Concavity between exact solutions for a sextic potential in five dimensions

(a) A particle in five dimensions has H = −∇² + V with V = 9r⁶/4 + 6r⁴ − 11r² (ħ²/2m = 1). E₀ is its lowest energy with angular momentum ℓ = 1. Enclose E₀ using nearby potentials whose lowest states are known in closed form.
(b) As in (a), with V = 9r⁶/4 + 9r⁴ − 6r².

Bounds, including those on roots, are rounded outwards (lower ones down, upper ones up). Gaps and percentages come from the rounded numbers as printed.

(a) Writing ψ = rYf(r), with Y a spherical harmonic, makes f a radial function in 7 dimensions, with ∇²f = f″ + 6f′/r and weight r⁶.

Let λ be the coefficient of r² in V, here −11. The lowest level E(λ) is a minimum of linear functions, so it is concave. With φ = e^(−3r⁴/8 − r²),
  Hφ = [(λ + 19/2)r² + 14]φ
  H(r²φ) = [(λ + 31/2)r⁴ + 22r² − 14]φ
  H(r⁴φ) = [(λ + 43/2)r⁶ + 30r⁴ − 36r²]φ
At λ = −6N − 19/2, H keeps polynomials of degree N in r², times φ. The N + 1 eigenfunctions so found have at most N nodes, so they are the lowest.

N = 0, λ = −19/2: E = 14.

N = 1, λ = −31/2: the matrix [[14, −14], [−6, 22]] has the characteristic polynomial (E − 8)(E − 28), with lowest root 8.

N = 2, λ = −43/2: the matrix [[14, −14, 0], [−12, 22, −36], [0, −6, 30]] has the characteristic polynomial E³ − 66E² + 1004E − 1176, with lowest root between 1.2763 and 1.2764.

The chord from N = 0 to 1 lies under the curve, so E₀ ≥ (3/4)(14) + (1/4)(8) ≥ 12.5. The chord from N = 2 to 1, continued, lies over it: E₀ ≤ (7/4)(8) − (3/4)(1.2763) ≤ 13.0428.

A trial state does better. Take f = (1 + 9r²/2)φ with φ = e^(−21r²/8), so that f′/φ = 15r/4 − 189r³/8. Averaging over the normalized φ², ⟨rⁿ⁺²⟩/⟨rⁿ⟩ = 2(n + 7)/21, so ⟨r²⟩ = 2/3, ⟨r⁴⟩ = 4/7, ⟨r⁶⟩ = 88/147, ⟨r⁸⟩ = 2288/3087 and ⟨r¹⁰⟩ = 22880/21609. Then
  norm = ⟨81r⁴/4 + 9r² + 1⟩ = 81/7 + 6 + 1 = 130/7
  kinetic = ⟨35721r⁶/64 − 2835r⁴/16 + 225r²/16⟩ = 2673/8 − 405/4 + 75/8 = 969/4
  potential = ⟨729r¹⁰/16 + 567r⁸/4 − 333r⁶/2 − 93r⁴ − 11r²⟩ = 115830/2401 + 5148/49 − 4884/49 − 372/7 − 22/3 = −49312/7203
and E₀ ≤ (969/4 − 49312/7203)/(130/7) < 12.6756.

So 12.5000 ≤ E₀ ≤ 12.6756, a gap of 1.1% of the height above the bottom of the well (16.6). Numerically (uncertified) E₀ ≈ 12.56253. On the same scale the lower bound misses it by 0.38%, and the upper bounds 13.0428 and 12.6756 by 2.9% and 0.68%.

(b) Let λ be the coefficient of r² in V, here −6. With φ = e^(−3r⁴/8 − 3r²/2),
  Hφ = [(λ + 9/2)r² + 21]φ
  H(r²φ) = [(λ + 21/2)r⁴ + 33r² − 14]φ
  H(r⁴φ) = [(λ + 33/2)r⁶ + 45r⁴ − 36r²]φ
At λ = −6N − 9/2, H keeps polynomials of degree N in r², times φ.

N = 0, λ = −9/2: E = 21.

N = 1, λ = −21/2: the matrix [[21, −14], [−6, 33]] has the characteristic polynomial E² − 54E + 609, with lowest root 27 − 2√30, between 16.0455 and 16.0456.

N = 2, λ = −33/2: the matrix [[21, −14, 0], [−12, 33, −36], [0, −6, 45]] has the characteristic polynomial E³ − 99E² + 2739E − 19089, with lowest root between 10.5879 and 10.588.

The chord from N = 0 to 1 lies under the curve, so E₀ ≥ (3/4)(21) + (1/4)(16.0455) ≥ 19.7613. The chord from N = 2 to 1, continued, lies over it: E₀ ≤ (7/4)(16.0456) − (3/4)(10.5879) ≤ 20.1389.

A trial state does better. Take f = (1 + 8r²/3)φ with φ = e^(−3r²), so that f′/φ = −16r³ − 2r/3. Averaging over the normalized φ², ⟨rⁿ⁺²⟩/⟨rⁿ⟩ = (n + 7)/12, so ⟨r²⟩ = 7/12, ⟨r⁴⟩ = 7/16, ⟨r⁶⟩ = 77/192, ⟨r⁸⟩ = 1001/2304 and ⟨r¹⁰⟩ = 5005/9216. Then
  norm = ⟨64r⁴/9 + 16r²/3 + 1⟩ = 28/9 + 28/9 + 1 = 65/9
  kinetic = ⟨256r⁶ + 64r⁴/3 + 4r²/9⟩ = 308/3 + 28/3 + 7/27 = 3031/27
  potential = ⟨16r¹⁰ + 76r⁸ + 91r⁶/12 − 23r⁴ − 6r²⟩ = 5005/576 + 19019/576 + 7007/2304 − 161/16 − 7/2 = 71855/2304
and E₀ ≤ (3031/27 + 71855/2304)/(65/9) < 19.8618.

So 19.7613 ≤ E₀ ≤ 19.8618, a gap of 0.49% of the height above the bottom of the well (20.7). Numerically (uncertified) E₀ ≈ 19.80444. On the same scale the lower bound misses it by 0.21%, and the upper bounds 20.1389 and 19.8618 by 1.6% and 0.28%.